A two-dimensional donor in a disc with a magnetic field: local-energy bounds

In effective atomic units, H = ½(−i∇ + A)² − 1/r acts in the 2D continuum region r < 0.5, with ψ = 0 at r = 0.5. The vector potential A_φ = 8r describes a uniform field B = 16. States go as e^(imφ). Bound E, the second level with m = 0, from both sides. Levels are counted within that sector.

Bounds, including intermediate ones, are rounded outwards (lower ones down, upper ones up). Gaps and shortfalls come from the printed numbers.

Here ½(m/r + A_φ)² = 32r². The term 32r² is at least 0. Removing the wall at r = 0.5 lowers every level, to the Coulomb level n = 3/2, so E ≥ −1²/(2·1.5²) ≥ −0.2223. A share 0.18 of the kinetic energy holds −1/r above its level n = 1/2, −2/0.18. The other 0.82 sees the empty cavity, whose second level exceeds 60.94, so E ≥ 0.82·60.94 − 2/0.18 ≥ 38.85.

Put r = ½x and write the radial function as f(x). On 0 < x < 1,
  Hf = [−2x f″ − 2f′ − (2 − 8x³)f]/x.
The boundary condition is f(1) = 0. Any such f with one simple node and a bounded local energy e = Hf/f is the second eigenfunction of H − e, with eigenvalue 0, so E lies between the extremes of e. The node is put at x = 2/5. For e to stay finite, f needs f′(0) = −f(0) (the cusp), f″(1) = −f′(1) and f″(2/5) = −(5/2)f′(2/5).

The simplest choice is f = 380 − 380x − 3183x² + 5113x³ − 1705x⁴ − 225x⁵ = (1 − x)(2 − 5x)(190 + 475x − 404x² − 45x³). Then e = (13112 + 3058x + 1610x² + 3800x³ − 3232x⁴ − 360x⁵)/(190 + 475x − 404x² − 45x³), which is least near x = 0.42 and greatest at x = 1, so 47.1 ≤ E ≤ 1499/18.

Degree 6 allows:
  f = (1 − x)(2 − 5x)(34 + 85x − 16x² − 137x³ + 70x⁴) = 68 − 68x − 457x² + 263x³ + 1019x⁴ − 1175x⁵ + 350x⁶,
  f′ = −68 − 914x + 789x² + 4076x³ − 5875x⁴ + 2100x⁵,
  f″ = −914 + 1578x + 12228x² − 23500x³ + 10500x⁴,
  x·Hf = 3792x − 3820x² − 32590x³ + 56168x⁴ − 26506x⁵ + 1404x⁶ + 8152x⁷ − 9400x⁸ + 2800x⁹,
  e = (1896 + 4726x − 4494x² + 540x³ − 128x⁴ − 1096x⁵ + 560x⁶)/(34 + 85x − 16x² − 137x³ + 70x⁴).
Expand both polynomials in x^j(1 − x)^(6 − j):
j | numerator | denominator | ratio
0 | 1896 | 34 | 55.76
1 | 16102 | 289 | 55.72
2 | 47576 | 919 | 51.77
3 | 67744 | 1329 | 50.97
4 | 50228 | 923 | 54.42
5 | 17298 | 294 | 58.84
6 | 2004 | 36 | 55.67
The denominators are positive, so f has no other zero and e is a weighted mean of the ratios. Rows 3 and 5 prove 50.97 ≤ E ≤ 58.84. Subdivision sharpens that to 52.84 ≤ E ≤ 56.66, with e least near x = 0.41.

Degree 8 does better:
  f = (1 − x)(2 − 5x)(86 + 215x − 22x² − 324x³ − 25x⁴ + 254x⁵ − 94x⁶) = 172 − 172x − 1119x² + 581x³ + 2108x⁴ − 937x⁵ − 2091x⁶ + 1928x⁷ − 470x⁸,
  f′ = −172 − 2238x + 1743x² + 8432x³ − 4685x⁴ − 12546x⁵ + 13496x⁶ − 3760x⁷,
  f″ = −2238 + 3486x + 25296x² − 18740x³ − 62730x⁴ + 80976x⁵ − 26320x⁶,
  x·Hf = 9296x − 8220x² − 67242x³ + 41258x⁴ + 143474x⁵ − 180114x⁶ + 73168x⁷ − 6556x⁸ − 16728x⁹ + 15424x¹⁰ − 3760x¹¹,
  e = (4648 + 12158x − 2688x² − 19174x³ + 11348x⁴ − 2404x⁵ − 200x⁶ + 2032x⁷ − 752x⁸)/(86 + 215x − 22x² − 324x³ − 25x⁴ + 254x⁵ − 94x⁶).
Expand both polynomials in x^j(1 − x)^(8 − j):
j | numerator | denominator | ratio
0 | 4648 | 86 | 54.05
1 | 49342 | 903 | 54.64
2 | 212562 | 3891 | 54.63
3 | 480304 | 8875 | 54.12
4 | 626048 | 11570 | 54.11
5 | 483306 | 8815 | 54.83
6 | 214078 | 3871 | 55.30
7 | 50104 | 915 | 54.76
8 | 4968 | 90 | 55.20
Rows 0 and 6, rounded outwards, prove 54.04 ≤ E ≤ 55.31.

The next level in the sector is Δ ≈ 88.1 higher. Polynomials that share a numerical solution's node, near x = 0.3992, are fitted to flatten e about its energy. Checked exactly, they give:
degree | lower | upper | gap/Δ | seconds
7 | 53.5 | 55.6 | 0.024 | 0.01
9 | 54.604 | 54.677 | 8.3e-4 | 0.02
11 | 54.6422 | 54.6438 | 1.8e-5 | 0.03
13 | 54.642982 | 54.643009 | 3.1e-7 | 0.03

At E ≈ 54.643 the eigenfunction's series begins 1 − x − 6.58x² + 3.77x³ + 11.3x⁴ − 4.73x⁵, and f/172 begins 1 − x − 6.51x² + 3.38x³ + 12.3x⁴ − 5.45x⁵. The printed f of degree 8 has ⟨r⟩ ≈ 0.2480, against 0.2480 for the eigenfunction (both uncertified). Its bounds are 0.014 Δ apart, while its mean energy is only 6.4e-7 Δ above E (from unrounded values). With the node held at 2/5, the fit of degree 13 gives only 54.32 ≤ E ≤ 54.84, a gap of 0.0059 Δ. The comparison bounds fall short of the best upper bound by 0.62 Δ (free atom) and 0.18 Δ (shared kinetic energy).

Local-energy bounds on the lowest level at five values of m:
m | lower | upper
1 | 35.782 | 35.783
0 | 5.356 | 5.357
−1 | 19.782 | 19.783
−2 | 36.511 | 36.512
−3 | 57.952 | 57.953
So E lies above the lowest levels of m = 1, 0, −1 and −2, and below every level of m = −3.